The transverse-field Ising model on an 11-site fragment of the body-centred cubic lattice, at Γ = 2

With Pauli matrices on 11 sites, H = C − Γ Σ Xᵢ and C = Σ J ZᵢZⱼ over 18 bonds:
J = 2 on 1–6, 2–4, 2–7, 3–5, 3–8, 4–9, 5–10, 6–11, 7–9, 8–10
J = 1 on 2–6, 3–6, 6–9, 6–10
J = −1 on 1–4, 1–5, 7–11, 8–11
Bound the lowest energy E₀.

Bounds are rounded outwards (lower ones down, upper ones up), and the values g(b) are rounded down before they are summed. Errors come from the printed bounds.

C is least, −20, in 14 configurations, such as {2,3,9,10} down, which frustrates 1–6, 6–11. So −20 − 11×2 = −42 ≤ E₀ ≤ −22, the energy with every X = 1. Give each site half of its bonds' energy, of size at most ½Σ|J|. Xᵢ anticommutes with that, so E₀ ≥ −2×√(2² + 2²) − 8×√(2² + 2.5²) − √(2² + 4²) ≥ −35.742. That ignores frustration. Sharing out only 0.8C, and bounding the rest by C's minimum, E₀ ≥ −0.2×20 − 2×√(2² + 1.6²) − 8×√(2² + 2²) − √(2² + 3.2²) ≥ −35.524.

No off-diagonal element is positive, so E₀ ≥ min Hψ/ψ over configurations, for any ψ > 0 (Barta). Take ψ = r^(C/2) with r = 0.817. If flipping site i raises C by 2bᵢ, then Hψ/ψ = Σ g(bᵢ) with g(b) = −b/2 − 2×0.817ᵇ, which is at least −4.398 at b = 8, −3.595 at 6, −3.229 at 5, −2.892 at 4, −2.591 at 3, −2.335 at 2, −2.134 at 1, −2 at 0, −1.948 at −1, −1.997 at −2, −2.168 at −3, −2.489 at −4, −2.995 at −5, −3.726 at −6, −6.076 at −8. The worst configuration at 9 of the 19 values of C:
C | configurations | down spins of the worst | Hψ/ψ
−20 | 14 | {2,3,9,10} | 8g(5) + 3g(0) ≥ −31.832
−16 | 8 | {1,2,5,8,9} | 4g(5) + 4g(3) + g(2) + g(0) + g(−2) ≥ −29.612
−14 | 40 | {4,5,6,7} | g(8) + 2g(5) + 3g(3) + g(2) + 2g(1) + g(0) + g(−3) ≥ −29.4
−6 | 152 | {2,5,9} | 4g(5) + g(3) + g(0) + 2g(−1) + g(−2) + g(−3) + g(−4) ≥ −28.057
−4 | 186 | {4,5,7,8} | 8g(3) + 2g(−4) + g(−8) ≥ −31.782
0 | 312 | {2,4…9} | 2g(5) + g(4) + 2g(3) + 2g(0) + 4g(−5) ≥ −30.512
6 | 152 | {2,4,5,6,7,9} | g(4) + g(3) + g(2) + 2g(1) + g(0) + g(−3) + 4g(−5) ≥ −28.234
8 | 92 | {4,7} | 4g(3) + 2g(−2) + 2g(−3) + 2g(−5) + g(−8) ≥ −30.76
20 | 14 | {} | 2g(0) + 4g(−3) + 4g(−5) + g(−8) ≥ −30.728
The other 10 values of C give at least −29.874, so Barta's bound is E₀ ≥ −31.832.

The eigenvector certifies −28.85218 ≤ E₀ ≤ −28.85217. It has mean X ≈ 0.66, and weight ≈ 0.46 on the 14 minima of C. Optimized Barta and Rayleigh bounds, with sizes counted after symmetry, and errors from that upper end relative to the 6.85217 that it gains below −22:
  log ψ ∝ C (1 parameter): −31.814 (43%) and −28.409 (6.5%)
  a weight per bond (4 parameters): −31.362 (37%) and −28.508 (5.0%)
  + ZᵢZⱼ at distance 2 (11 parameters): −29.502 (9.5%) and −28.793 (0.86%)
  + all ZᵢZⱼ (14 parameters): −29.387 (7.8%) and −28.811 (0.60%)
  + any function of each bᵢ (23 parameters): −29.135 (4.1%) and −28.828 (0.35%)
Minimizing ⟨H⟩ subject only to ⟨O†O⟩ ≥ 0 needs no enumeration. It gives −29.740 (13%; 46 moments) with O spanned by 1 and single Paulis, −29.740 (13%; 84 moments) with bond ZZ too and −28.957 (1.5%; 429 moments, 0.5 s) with all bond strings.

The two simple lower bounds at other fields, each retuned, with wC shared out among the sites and the rest bounded by C's minimum:
Γ | w | anticommutation ≥ | r | Barta ≥ | E₀ ≤
0.25 | 0.1 | −21.95 | 0.611 | −20.93 | −20.60
1 | 0.4 | −27.77 | 0.742 | −24.80 | −23.20
3 | 1 | −43.46 | 0.8603 | −40.31 | −37.33
10 | 1 | −113.63 | 0.9518 | −112.50 | −111.21